A donor with three different masses

The masses along x, y and z are 1, 1.25 and 2.5. In effective atomic units H = ½p_x² + 0.4p_y² + 0.2p_z² − 1/r. Enclose E, the lowest level with odd parity under x → −x, even parity under y → −y and odd parity under z → −z, in the 3D continuum.

Bounds are rounded outwards (lower ones down, upper ones up). Gaps and percentages come from the printed numbers.

Lowering every inverse mass to 0.4 leaves a Coulomb level with n = 3, so E ≥ −1/(2·0.4·3²) ≥ −0.13889. The kinetic energy contains 0.2(p_x² + p_y² + p_z²), 0.2(p_x² + p_y²) and 0.1p_x². Each can take part of the charge, as a Coulomb problem in 3, 2 and 1 dimensions with n ≥ 3, 3/2 and 1. Shares in the ratio 3.6 : 0.9 : 0.2 give E ≥ −1/9.4 ≥ −0.10639. From above, the trial function r² e^(−λr) with nℓ, abs(m) = 3d, 1 has ⟨H⟩ = (5/14)λ² − (1/3)λ, and λ = 0.47 gives E ≤ −0.07777.

To prove E ≥ ε, show that H − ε has no negative eigenvalue. For a share t of the kinetic energy, write H − ε = [t(p² + λ²)/2 − 1/r] + W. The bracket is diagonal in the Sturmians, which are Coulomb functions with the common exponent λ and ⟨1/r⟩ = 1. Its entries are tλn − 1, with n = radial nodes + ℓ + 1, so only the first few are negative. W is a sum of squares ‖Xψ‖². Projecting each Xψ on a few Sturmians can only lower it, and leaves a finite matrix (Bazley–Fox).

Take t = 0.4, λ = 0.65 and ε = −0.08451, so that W = 0.3p_x² + 0.2p_y² + 0.00001. Drop the last term, which is positive. Let c₁ to c₈ be ψ's coefficients on (nℓ, abs(m)) = (3d, 1), (4d, 1), (5d, 1), (5g, 3), (5g, 1), (6d, 1), (6g, 3), (6g, 1). The bracket is nonnegative on all others, and on these it gives
  −0.22c₁² + 0.04c₂² + 0.3c₃² + 0.3c₄² + 0.3c₅² + 0.56c₆² + 0.56c₇² + 0.56c₈².
Projected on n ≤ 5, the term in p_x² adds
  0.2470(c₁ + (17√6/114)c₂ − 0.1149c₃ − (25√2/76)c₄ + 0.5275c₅ − (2√14/133)c₆ − (5√5/76)c₇ + 0.1668c₈)²
  + 0.2617(c₂ + (9√14/119)c₃ + (√3/102)c₄ − (√21/238)c₅ − (4√21/119)c₆ − (5√30/68)c₇ + 0.4567c₈)²
  + 0.1770(c₃ + (√42/108)c₄ − (√6/36)c₅ + (√6/4)c₆ + (√105/54)c₇ − (√15/18)c₈)²
  + 0.1083(c₄ + (√10/10)c₇)²
  + 0.1083(c₅ + (√10/10)c₈)²
  + 0.09750(c₆)²
  + 0.09750(c₇)²
  + 0.09750(c₈)².
The term in p_y² adds
  0.05417(c₁ + (2√6/15)c₂ − (√21/21)c₃ + √2 c₄ + (√14/7)c₅ − (√14/35)c₆ + (√5/5)c₇ + (√35/35)c₈)²
  + 0.05200(c₂ − (√21/14)c₆ + (√30/4)c₇ + (√210/28)c₈)².
The sum has the diagonal 0.0812, 0.392, 0.504, 0.571, 0.493, 0.737, 0.831, 0.753. Eliminating c₈ down to c₁ gives the pivots 0.753, 0.830, 0.733, 0.488, 0.561, 0.488, 0.338, 0.0027. With no negative pivots, E ≥ −0.08451.

Now every square is projected on n ≤ N + 1 and ℓ ≤ max ℓ + 1. The upper bound is Rayleigh–Ritz's on n ≤ N, with its own λ, and both are checked in interval arithmetic.
N | max ℓ | functions | λ | t | lower | upper | gap/binding | seconds, given λ
3 | 2 | 1 | 0.65 | 0.4 | −0.0846 | −0.0776 | 0.085 | 0.03
4 | 3 | 2 | 0.6 | 0.39 | −0.0843 | −0.0777 | 0.081 | 0.03
5 | 4 | 5 | 0.65 | 0.38 | −0.08212 | −0.08159 | 0.0065 | 0.03
7 | 6 | 14 | 0.8 | 0.25 | −0.081938 | −0.081893 | 5.5e-4 | 0.03
9 | 8 | 30 | 0.8 | 0.25 | −0.0819170 | −0.0819109 | 7.4e-5 | 0.04
12 | 11 | 70 | 0.8 | 0.25 | −0.08191512 | −0.08191462 | 6.1e-6 | 0.04
16 | 12 | 154 | 1 | 0.16 | −0.081914780 | −0.081914757 | 2.8e-7 | 0.07
The binding energy obeys 0.081914757 ≤ −E ≤ 0.081914780, and relative gaps use its lower end. The earlier lower bounds fall short of the best upper one by 70% (heaviest mass), 30% (split charge) and 3.2% (the worked projection).

At N = 9 and ε = −0.0819170, W = 0.375p_x² + 0.275p_y² + 0.075p_z² + 0.001917. Without the term in p_x², the bound is −0.150; without p_y², the bound is −0.095; without p_z², the bound is −0.096.

Keeping only the lowest angular momenta, at N = 9 and the same λ, with t searched afresh:
max ℓ | its weight in ψ at N = 16 (uncertified) | lower | upper
2 | 0.9451 | −0.0858 | −0.0777
4 | 0.0527 | −0.08210 | −0.08164
6 | 0.0021 | −0.0819234 | −0.081898

The best Ritz function's moments (uncertified), with the first trial's in brackets, are ⟨1/r⟩ ≈ 0.164 (0.157), ⟨x²⟩ ≈ 31.8 (27.2), ⟨y²⟩ ≈ 9.18 (9.05), ⟨z²⟩ ≈ 17.7 (27.2), ⟨p_x²⟩ ≈ 0.0818 (0.0947), ⟨p_y²⟩ ≈ 0.0313 (0.0316) and ⟨p_z²⟩ ≈ 0.142 (0.0947).

Other levels, bounded the same way:
sector | level | lower | upper | level − E ≥ | ≤
even in x, even in y, even in z | 1 | −0.715848 | −0.715748 | −0.633934 | −0.633833
even in x, even in y, odd in z | 1 | −0.219996 | −0.219994 | −0.138082 | −0.138079
even in x, odd in y, even in z | 1 | −0.168795 | −0.168793 | −0.086881 | −0.086878

Varying the mass along z:
mass along z | binding at least | at most
0.75 | 0.050362 | 0.050364
1.75 | 0.071940 | 0.071943
2.5 | 0.081914 | 0.081915
3.5 | 0.091620 | 0.091622